Energy bounds for the spin-½ Heisenberg chain with silver-mean bonds

An infinite chain has spins Sₙ of length ½ (ħ = 1). A bond of type A adds Sₙ·Sₙ₊₁ to H, and one of type B adds −2 Sₙ·Sₙ₊₁. The letters are those of the infinite word that A → AAB, B → A generates. Bound the ground-state energy per site, e.

Bounds are rounded outwards (lower ones down, upper ones up). Gaps come from the printed bounds.

The word begins AABAABAAABAABAAABAABAABA. The letter counts transform by [[2, 1], [1, 0]], with leading eigenvalue 1 + √2, so A and B have frequencies √2/2 and (2 − √2)/2. Counting longer words in the substituted ones gives theirs likewise. Share each term equally among the windows of three spins that hold it. H is the sum of the windows' operators, so e is at least the mean of their lowest levels.

bonds | frequency | operator | lowest level
AA | −1 + √2 | 0.5 S₁·S₂ + 0.5 S₂·S₃ | −0.5
AB | (2 − √2)/2 | 0.5 S₁·S₂ − S₂·S₃ | (1 − 2√7)/8 ≈ −0.5364
BA | (2 − √2)/2 | −S₁·S₂ + 0.5 S₂·S₃ | (1 − 2√7)/8 ≈ −0.5364

So e ≥ −0.5214.

On four spins equal shares give −0.5142. Shares may depend on the word, if they still add up along the chain. These optimized and rounded ones do better:

bonds | frequency | operator | lowest level
AAA | (−4 + 3√2)/2 | 0.3 S₁·S₂ + 0.4 S₂·S₃ + 0.3 S₃·S₄ | −(5 + 2√7)/20 ≈ −0.5146
AAB | (2 − √2)/2 | 0.3 S₁·S₂ + 0.7 S₂·S₃ − S₃·S₄ | −0.7226
ABA | (2 − √2)/2 | 0 | 0
BAA | (2 − √2)/2 | −S₁·S₂ + 0.7 S₂·S₃ + 0.3 S₃·S₄ | −0.7226

So e ≥ −0.4858.

On five spins equal shares give −0.4945. These optimized and rounded ones do better:

bonds | frequency | operator | lowest level
AAAB | (−4 + 3√2)/2 | 0.25 S₁·S₂ + 0.5 S₂·S₃ + 0.75 S₃·S₄ − S₄·S₅ | −0.9610
AABA | (2 − √2)/2 | 0 | 0
ABAA | (2 − √2)/2 | 0 | 0
BAAA | (−4 + 3√2)/2 | −S₁·S₂ + 0.75 S₂·S₃ + 0.5 S₃·S₄ + 0.25 S₄·S₅ | −0.9610
BAAB | 3 − 2√2 | −S₁·S₂ + S₂·S₃ + S₃·S₄ − S₄·S₅ | −(1 + √21)/4 ≈ −1.3956

So e ≥ −0.4727.

From above, cut the chain into blocks in symmetrized ground states, so that cut bonds average to zero. For example, open blocks have ground energies −0.750 for A, −0.500 for B, −1.616 for AAA, −1.432 for AAB and −1.732 for ABA. Optimized cuts give e ≤ −0.340 for blocks of up to 2 spins, −0.398 for 4, −0.416 for 6, −0.427 for 8, −0.436 for 10, −0.438 for 12 and −0.442 for 14. With up to six, the main blocks are ABAAB (30% of the spins), ABA (25%) and ABAAA (18%). After 8 substitutions A and B become blocks of 1393 and 577 spins that tile the chain with the frequencies of A and B. On them, matrix-product states of bond dimension 16 have energies of at most −636.48 and −263.51, so the mean energy over the mean length gives e ≤ −0.4568.

In the optimized lower bounds below, each window may pass to the next any operator on their common spins, which can beat the shares printed above. A gap is the distance to −0.4568, as a fraction of |e| ≈ 0.4568.

spins | words | equal shares | gap | optimized | gap | time
3 | 3 | −0.5214 | 14% | −0.5214 | 14% | 0.08 s
4 | 4 | −0.5142 | 13% | −0.485 | 6.2% | 0.1 s
5 | 5 | −0.4945 | 8.3% | −0.468 | 2.5% | 0.2 s
6 | 6 | −0.491 | 7.5% | −0.4648 | 1.8% | 0.4 s
7 | 7 | −0.484 | 6.0% | −0.4624 | 1.2% | 0.6 s
8 | 8 | −0.481 | 5.3% | −0.4607 | 0.85% | 2 s

Hence −0.4607 ≤ e ≤ −0.4568. The lower bound comes from the optimized windows of eight spins in this table, by a separate certificate that is not printed.